Quantum free energy of scalar vibrations on the king's-move lattice at T = 1/2

The infinite king's-move lattice has a site at each integer (r₁,r₂). Bonds join sites that differ by (1,0), (0,1), (1,−1) or (1,1). Each site has one displacement u, with mass 1. Bonds have energy ½κ(u − u′)², with κ = 1 on every bond. With ħ and Boltzmann's constant 1, bound W, the excess of the quantum over the classical free energy per mode.

Bounds are rounded outwards (lower ones down, upper ones up), and the gaps between them come from the printed numbers.

W is the mean of g = T ln(sinh y/y), y = √x, over the eigenvalues x = ω² of D, the matrix of force constants. As a sum of T ln(1 + x/ν²) over Matsubara frequencies ν, g(x) has derivatives of alternating sign. The largest absolute row sum of D is 16, so x ≤ 16.

Summing the squares in a row of Dᵏ gives the diagonal of D²ᵏ.
D²: 8² + 8×1² = 72; D⁴: 72² + 4×14² + 4×12² + 4×3² + 8×2² + 4×1² = 6616; D⁶: 680² + 4×171² + 4×123² + 4×60² + 8×36² + 4×18² + 4×7² + 8×6² + 8×3² + 4×1² = 666504; D⁸: 6616² + 4×2012² + 4×1208² + 4×892² + 8×484² + 4×262² + 4×176² + 8×152² + 8×68² + 4×20² + 4×19² + 8×16² + 8×10² + 8×4² + 4×1² = 71484120.

For k = 0, 1, …, the moments mₖ = ⟨xᵏ⟩ begin 1, 8, 72, 680, 6616, 65808, 666504, 6855696. The means of (16 − x)xᵏ begin 8, 56, 472, 4264, 40048, 386424.

A Gauss, Radau or Lobatto rule replaces the spectrum by a few weighted nodes with the same moments up to order K, fixing none, one or both ends of x's range as nodes. The others are the roots of a polynomial that is orthogonal under the weight which vanishes at those ends. The rule integrates a Hermite interpolant of g, whose remainder has one sign, so rules with a node at 0 give lower bounds and the others upper bounds.
K = 1: Lobatto gives (1/2) g(0) + (1/2) g(16), so W ≥ 0.480.
   Gauss gives g(8), so W ≤ 0.547.
K = 2: Radau gives (1/9) g(0) + (8/9) g(9), so W ≥ 0.5358.
   Radau gives (8/9) g(7) + (1/9) g(16) ≈ 0.4332 + 0.1067, so W ≤ 0.5399.
K = 3: Lobatto gives (5/59) g(0) + 0.87752 g(59/7) + (2/53) g(16) ≈ 0 + 0.50072 + 0.03623, so W ≥ 0.53695.
   Gauss, from the roots of x² − 13x + 32, gives 0.26574 g((13 − √41)/2) + 0.73426 g((13 + √41)/2) ≈ 0.06637 + 0.47120, so W ≤ 0.53757.
K = 4: Radau, from the roots of 2x² − 31x + 109, gives (5/109) g(0) + 0.3486975 g((31 − √89)/4) + 0.605431 g((31 + √89)/4) ≈ 0 + 0.1354229 + 0.4019510, so W ≥ 0.537373.
   Radau, from the roots of x² − 12x + 25, gives 0.20981 g(6 − √11) + 0.778955 g(6 + √11) + (1/89) g(16) ≈ 0.043317 + 0.483354 + 0.010788, so W ≤ 0.537459.
K = 5: Lobatto, from the roots of 50x² − 719x + 2253, gives (85/2253) g(0) + 0.276724 g(4.61394) + 0.681040 g(9.76606) + (16/3549) g(16) ≈ 0 + 0.093616 + 0.439453 + 0.004328, so W ≥ 0.537397.
   Gauss, from the roots of 2x³ − 39x² + 213x − 256, gives 0.1225622 g(1.6674) + 0.4471414 g(7.26265) + 0.4302964 g(10.56994) ≈ 0.016173 + 0.224876 + 0.296364, so W ≤ 0.537413.

Gaps are relative to the last row's midpoint, W ≈ 0.537.
K | W ≥ | W ≤ | gap/W
6 | 0.5374076 | 0.5374101 | 0.00047%
7 | 0.53740818 | 0.53740862 | 8.2×10⁻⁵%
These rules and 20 exact moments took 0.03 s. The Wigner–Kirkwood series begins 2/3 − 1/5 + 68/567 − 827/9450 ≈ 0.4991. At K = 6, knowing only x ≤ 32 gives W ≤ 0.5374112, and having no ceiling W ≤ 0.5374129, which multiply the gap by 1.4 and 2.1.

The derivatives of √x and ln x alternate too, so the K = 7 rules put the zero-point energy per mode at 1.3755 ≤ ⟨ω⟩/2 ≤ 1.3801. For the classical free energy T⟨ln(ω/T)⟩ they give only the upper bound 0.8354, since the lower rule has a node at ω = 0.